Bounds on the lowest ²A₂″ and ⁴E″ levels of three electrons on six charges 2/3 (triangular prism, R = 2.5 bohr)

Three electrons move in the continuum around fixed point charges: a right triangular prism with every edge R has X(1), X(2) and X(3) at its base, and X(4), X(5) and X(6) above them in that order, where R = 2.5. In atomic units Ĥ = h₁ + h₂ + h₃ + 1/r₁₂ + 1/r₁₃ + 1/r₂₃, with h = −∇²/2 − (2/3)/r_X(1) − (2/3)/r_X(2) − (2/3)/r_X(3) − (2/3)/r_X(4) − (2/3)/r_X(5) − (2/3)/r_X(6). Energies omit the Coulomb energy among the centres, 9·(4/9)/2.5 + 6·(4/9)/3.536 ≈ 2.354. The point group is D3h, with X(1) at (1.44, 0, −1.25) and the others placed by symmetry. In each of the sectors ²A₂″ (transforming like z) and ⁴E″ (transforming like xz), the levels are E₀ ≤ E₁ ≤ …, with each multiplet counted once. Enclose E₀.

Bounds are rounded outwards (lower ones and ρ down, upper ones up). Percentage gaps come from the printed numbers.

The simplest bound unites the centres. With the hydrogen-like g_A = −∇²/2 − 4/r_A, h = (1/6)g_X(1) + (1/6)g_X(2) + (1/6)g_X(3) + (1/6)g_X(4) + (1/6)g_X(5) + (1/6)g_X(6), so dropping the repulsion and filling each g's shells gives at least −18 for doublets (1s² 2s) and −12 for quartets (1s 2s 2p). The states of h below −0.36 are counted by the eigenvalues above 1 of its Birman–Schwinger kernel. Expanding that in 1710 Sturmians, with a bound on the rest, shows that eigenvalue number 30 is at most 0.956, so there are only 29: 6×a₁′ + 4×a₂″ + 6×e′ + 3×e″ + a₂′. Gaussian orbitals |i⟩ approximate those, and 2×a₁′ + e″ + e′ more allow for correlation. Bounds on their residuals prove h ≥ Σ eᵢ|i⟩⟨i| − 0.36(1 − P), where P projects on all 35. These are the main ones used below, with their radius about the centre of charge and their e:

orbital | √⟨r²⟩ | e
1a₁′ | 1.90 | −1.6435
1a₂″ | 2.39 | −1.2863
1e′ | 2.46 | −1.2131
1e″ | 3.00 | −0.8864
2a₁′ | 3.7 | −0.8314
2e′ | 3.5 | −0.7586
2a₂″ | 4.8 | −0.6432
3e′ | 4.9 | −0.6186
3a₂″ | 4.8 | −0.4994

Without repulsion a configuration has its bare energy, the sum of its e. Bazley's projection restores part of the repulsion: by Cauchy–Schwarz, 1/r₁₂ is at least the operator that is (Q r₁₂ Q)⁻¹ on a set Q of orbital pairs and 0 elsewhere. One use of it is to split Ĥ into pairs, as half the sum of hᵢ + hⱼ + 2/rᵢⱼ. Each term is then above −2.311 (³A₂″) as a triplet and −2.477 (¹A₁′) as a singlet. That gives (3/4)(−2.311 − 2.477) ≥ −3.591 for doublets, which have on average 3/2 pairs of each kind, and (3/2)(−2.311) ≥ −3.467 for quartets, whose three pairs are all triplets. With the three projected repulsions kept together, a state with an electron outside P is only known to lie above the other two electrons' bound plus that electron's −0.36. That is a ceiling on the bounds, at −2.848 − 0.36 = −3.208 for doublets and −2.609 − 0.36 = −2.969 for quartets. With all pairs in Q, the sectors with the lowest bounds are:

sector | lowest configuration | bare | configurations | E₀ ≥
²A₂″ | (1a₁′)² 1a₂″ | −1.6435 − 1.6435 − 1.2863 = −4.5733 | 1260 | −3.445
²E′ | (1a₁′)² 1e′ | −1.6435 − 1.6435 − 1.2131 = −4.5001 | 2455 | −3.386
²A₁′ | 1a₁′ (1a₂″)² | −1.6435 − 1.2863 − 1.2863 = −4.2161 | 1337 | ceiling
²E″ | (1a₁′)² 1e″ | −1.6435 − 1.6435 − 0.8864 = −4.1734 | 2308 | ceiling
²A₂′ | 1a₁′ (1e′)² | −1.6435 − 1.2131 − 1.2131 = −4.0697 | 1113 | ceiling
⁴E″ | 1a₁′ 1a₂″ 1e′ | −1.6435 − 1.2863 − 1.2131 = −4.1429 | 1084 | −3.191
⁴A₂′ | 1a₁′ (1e′)² | −1.6435 − 1.2131 − 1.2131 = −4.0697 | 554 | −3.128
⁴E′ | 1a₁′ 1a₂″ 1e″ | −1.6435 − 1.2863 − 0.8864 = −3.8162 | 1094 | ceiling
⁴A₂″ | 1a₁′ 1a₂″ 2a₁′ | −1.6435 − 1.2863 − 0.8314 = −3.7612 | 564 | ceiling
⁴A₁″ | 1a₁′ 1e′ 1e″ | −1.6435 − 1.2131 − 0.8864 = −3.7430 | 524 | ceiling

The next bare energies in ²A₂″ are (1a₁′)² 2a₂″ at −3.9302, (1a₁′)² 3a₂″ at −3.7864 and 1a₁′ 1a₂″ 2a₁′ at −3.7612. The next bare energies in ⁴E″ are 1a₁′ 1e′ 1e″ at −3.7430, 1a₁′ 1a₂″ 2e′ at −3.6884 and 1a₁′ 1a₂″ 3e′ at −3.5484. With Q limited to pairs of the lowest orbitals (31 s in all), the ceiling and the first two levels' bounds are:

orbitals | ²A₂″ ceiling | E₀ ≥ | E₁ ≥ | ⁴E″ ceiling | E₀ ≥ | E₁ ≥
2 | −3.239 | −3.744 | −3.744 | −3.217 | −3.841 | −3.744
4 | −3.229 | −3.512 | −3.483 | −2.988 | −3.438 | −3.386
6 | −3.228 | −3.511 | −3.472 | −2.985 | −3.383 | −3.243
8 | −3.218 | −3.501 | −3.462 | −2.977 | −3.376 | −3.236
13 | −3.216 | −3.458 | −3.355 | −2.974 | −3.202 | −3.116
19 | −3.214 | −3.456 | −3.243 | −2.973 | −3.200 | −3.054
29 | −3.212 | −3.452 | ceiling | −2.972 | −3.196 | ceiling
32 | −3.209 | −3.448 | ceiling | −2.970 | −3.194 | ceiling
35 | −3.208 | −3.445 | ceiling | −2.969 | −3.191 | ceiling

For a normalized ψ of K symmetrized correlated Gaussians, λ = ⟨Ĥ⟩ is an upper bound and r = (Ĥ − λ)ψ is the residual. If λ < ρ ≤ E₁, then (Ĥ − E₀)(Ĥ − ρ) ≥ 0, which gives Temple's E₀ ≥ λ − ‖r‖²/(ρ − λ). Even with half its kinetic energy, h is certified to stay above −1.89. So with T the electrons' kinetic energy and any s > 0, Ĥ + c ≥ (T + s)/2 for c = 5.67 + s/2. Dividing the product by Ĥ + c discounts the residual's short wavelengths, and gives the weighted bound E₀ ≥ λ − μ(ρ + c)/(ρ − λ) for a certified μ ≥ 2⟨r|(T + s)⁻¹|r⟩. Both norms are rounded up far enough to cover the rounding of λ.

²A₂″ has ρ = −3.208, s = 1 and c = 6.17:

K | λ | ‖r‖² | μ | Temple's bound | weighted bound | seconds
1 | −3.323 | 0.451 | 0.154 | −7.25 | −7.290 | 0.3
2 | −3.384 | 0.355 | 0.0664 | −5.41 | −4.502 | 0.9
4 | −3.406 | 0.210 | 0.0271 | −4.47 | −3.812 | 2.1
8 | −3.416 | 0.157 | 0.0123 | −4.171 | −3.592 | 5.8
16 | −3.4209 | 0.105 | 0.00441 | −3.915 | −3.4823 | 19
32 | −3.4223 | 0.0568 | 0.00148 | −3.688 | −3.4428 | 61
64 | −3.42282 | 0.0306 | 0.000519 | −3.566 | −3.42998 | 230

In the last row ρ − λ = 0.21482, so the weighted bound subtracts 0.000519·2.962/0.21482 ≤ 0.00716.

⁴E″ has ρ = −2.969, s = 1 and c = 6.17:

K | λ | ‖r‖² | μ | Temple's bound | weighted bound | seconds
1 | −3.088 | 0.362 | 0.124 | −6.14 | −6.424 | 0.4
2 | −3.146 | 0.295 | 0.0507 | −4.82 | −4.063 | 0.9
4 | −3.163 | 0.197 | 0.0257 | −4.18 | −3.588 | 2.0
8 | −3.170 | 0.134 | 0.0137 | −3.837 | −3.389 | 6.9
16 | −3.1759 | 0.116 | 0.00582 | −3.737 | −3.2660 | 23
32 | −3.1779 | 0.0812 | 0.00226 | −3.567 | −3.2126 | 73

In the last row ρ − λ = 0.2089, so the weighted bound subtracts 0.00226·3.201/0.2089 ≤ 0.0347.

Here are the lower bounds together. In brackets is each one's gap to the best upper bound, relative to the ionization energy (the ion's ground energy, from a separate trial function, less this level's upper bound: −2.837 + 3.422 = 0.585 for ²A₂″) and the mean electron repulsion (0.892 for ⁴E″).

method | ²A₂″ | ⁴E″
united centres | −18 (2492%) | −12 (989%)
bare | −4.5733 (197%) | −4.1429 (108%)
pairs | −3.591 (29%) | −3.467 (32%)
Bazley, 35 orbitals | −3.445 (3.8%) | −3.191 (1.5%)
Temple | −3.566 (24%) | −3.567 (44%)
weighted | −3.42998 (1.2%) | −3.2126 (3.9%)
E₀ ∈ | [−3.42998, −3.42282] | [−3.191, −3.1779]

⁴E″ − ²A₂″ is in [0.23182, 0.25208], and the first row whose bound on ⁴E″ proves that order is "Bazley, 35 orbitals". Adding at most 2.355 for the centres puts ²A₂″ below −1.067, at least 0.400 below separated centres with one 1s electron on a charge 2/3, one 1s electron on another charge 2/3 and one 1s electron on another charge 2/3 (−2/9 − 2/9 − 2/9 = −2/3), which is not the only way to break up. Adding at most 2.355 for the centres puts ⁴E″ below −0.822, at least 0.155 below separated centres with one 1s electron on a charge 2/3, one 1s electron on another charge 2/3 and one 1s electron on another charge 2/3. The lowest doublet is ²A₂″, as the same methods give ²E′ ≥ −3.386 and at least −3.208 in every other sector. The lowest quartet is ⁴E″, as the same methods give ⁴A₂′ ≥ −3.128 and at least −2.969 in every other sector. The last trial functions have these means, which are not bounds (Σ runs over the electrons or their pairs, and equivalent centres are averaged):

state | kinetic energy | r₁₂ | Σ1/rᵢⱼ | Σ1/r_X(1)
²A₂″ | 1.027 | 3.49 | 1.022 | 1.368
⁴E″ | 1.229 | 3.78 | 0.892 | 1.325